A trapped atom with Weyl spin–orbit coupling

A spin-½ particle in three continuum dimensions has H = ½p² + ½r² + 2σ·p + ½σ·L, with Pauli matrices σ and ħ = m = 1. Enclose E, the second level of total angular momentum J = 5/2.

Bounds, including intermediate ones, are rounded outwards (lower ones down, upper ones up). Relative gaps come from the printed numbers.

The oscillator states (n, ℓ) in this sector have ℓ = 2 or 3, and energy 2n + ℓ + 3/2. On them σ·L = 2 and −4. The term in σ·p joins (n, 2) to (n, 3), with the squared element 4(n + 7/2), and (n, 3) to (n + 1, 2), with 4(n + 1). The sector is a chain with energies aᵢ and bonds bᵢ from i to i + 1:
i | n, ℓ | aᵢ | bᵢ²
0 | 0, 2 | 4.5 | 14
1 | 0, 3 | 2.5 | 4
2 | 1, 2 | 6.5 | 18
3 | 1, 3 | 4.5 | 8
4 | 2, 2 | 8.5 | 22
5 | 2, 3 | 6.5 | 12
6 | 3, 2 | 10.5 | 26
7 | 3, 3 | 8.5 | 16
8 | 4, 2 | 12.5 | 30
9 | 4, 3 | 10.5 | 20
10 | 5, 2 | 14.5 | 34
11 | 5, 3 | 12.5 | 24
12 | 6, 2 | 16.5 | 38
13 | 6, 3 | 14.5 | 28

Cutting the chain gives upper bounds. For lower bounds, Cauchy–Schwarz trades each bond b of the tail for shifts −w and −b²/w of its two sites. If the tail then stays above ε, there are at most as many levels below ε as negative pivots dᵢ = aᵢ − ε − bᵢ²/dᵢ₊₁.

Keep 6 sites, with w alternating between 2 and 4.2 from b₅ on. Site 6 becomes 10.5 − 4.2 − 12/2 ≥ 0.30, and site 7 becomes 8.5 − 2 − 26/4.2 ≥ 0.30. Every two sites these rise by 0 and 1.0. At ε = 0.21:
  d₅ = 6.29 − 2 ≈ 4.29
  d₄ = 8.29 − 22/4.29 ≈ 3.161795
  d₃ = 4.29 − 8/3.161795 ≈ 1.75979
  d₂ = 6.29 − 18/1.75979 ≈ −3.9385
  d₁ = 2.29 + 4/3.9385 ≈ 3.3056
  d₀ = 4.29 − 14/3.3056 ≈ 0.055
With one negative pivot, E ≥ 0.21. The plain cut at ε = 0.53 has
  d₅ = 5.97
  d₄ = 7.97 − 22/5.97 ≈ 4.285
  d₃ = 3.97 − 8/4.285 ≈ 2.103
  d₂ = 5.97 − 18/2.103 ≈ −2.589
  d₁ = 1.97 + 4/2.589 ≈ 3.515
  d₀ = 3.97 − 14/3.515 ≈ −0.013
With two negative pivots, E ≤ 0.53.

Keep 12 sites, with w alternating between 2 and 3.1 from b₁₁ on. Site 12 becomes 16.5 − 3.1 − 24/2 ≥ 1.40000, and site 13 becomes 14.5 − 2 − 38/3.1 ≥ 0.24193. Every two sites these rise by 0 and 0.71. At ε = 0.23337:
  d₁₁ = 12.26663 − 2 ≈ 10.26663
  d₁₀ = 14.26663 − 34/10.26663 ≈ 10.95493
  d₉ = 10.26663 − 20/10.95493 ≈ 8.4409679
  d₈ = 12.26663 − 30/8.4409679 ≈ 8.7125352
  d₇ = 8.26663 − 16/8.7125352 ≈ 6.430196
  d₆ = 10.26663 − 26/6.430196 ≈ 6.223207
  d₅ = 6.26663 − 12/6.223207 ≈ 4.338364
  d₄ = 8.26663 − 22/4.338364 ≈ 3.195594
  d₃ = 4.26663 − 8/3.195594 ≈ 1.763183
  d₂ = 6.26663 − 18/1.763183 ≈ −3.94218
  d₁ = 2.26663 + 4/3.94218 ≈ 3.281297
  d₀ = 4.26663 − 14/3.281297 ≈ 0.000024
With one negative pivot, E ≥ 0.23337. The plain cut at ε = 0.23367 has
  d₁₁ = 12.26633
  d₁₀ = 14.26633 − 34/12.2663 ≈ 11.4945
  d₉ = 10.26633 − 20/11.4945 ≈ 8.52637
  d₈ = 12.26633 − 30/8.52637 ≈ 8.747834
  d₇ = 8.26633 − 16/8.747834 ≈ 6.437306
  d₆ = 10.26633 − 26/6.437306 ≈ 6.227373
  d₅ = 6.26633 − 12/6.227373 ≈ 4.339354
  d₄ = 8.26633 − 22/4.339354 ≈ 3.196451
  d₃ = 4.26633 − 8/3.196451 ≈ 1.763554
  d₂ = 6.26633 − 18/1.763554 ≈ −3.940332
  d₁ = 2.26633 + 4/3.940332 ≈ 3.281473
  d₀ = 4.26633 − 14/3.281473 ≈ −0.000047
With two negative pivots, E ≤ 0.23367.

In exact arithmetic, with gaps relative to the oscillator energy 1:
sites | first w | lower | upper | relative gap | seconds
2 | 2 | −1.0 | 7.4 | 8.4 | 0.03
3 | 5.5 | −0.9 | 5.9 | 6.8 | 0.03
4 | 2.5 | −0.2 | 1.6 | 1.8 | 0.04
5 | 5.7 | 0.04 | 0.95 | 0.91 | 0.03
6 | 2 | 0.21 | 0.53 | 0.32 | 0.04
8 | 2 | 0.226 | 0.283 | 0.057 | 0.04
10 | 2 | 0.2327 | 0.2381 | 0.0054 | 0.04
12 | 2 | 0.23337 | 0.23367 | 3.0e-4 | 0.04
15 | 3 | 0.2334059 | 0.2334078 | 1.9e-6 | 0.04
18 | 2 | 0.2334060299 | 0.2334060346 | 4.7e-9 | 0.04

The eigenstate's weights on sites 0 to 11 are about 0.1127, 0.1466, 0.0377, 0.2185, 0.1711, 0.2000, 0.0620, 0.0390, 0.0082, 0.0034, 5.7e-4 and 1.8e-4 (uncertified).

The lowest level at four values of J:
J | without σ·p | lower | upper
1/2 | 1.5 | −1.83193 | −1.83192
3/2 | 2 | −1.51680 | −1.51679
5/2 | 2.5 | −1.13593 | −1.13592
7/2 | 3 | −0.71862 | −0.71861
Of these, J = 1/2 is the lowest.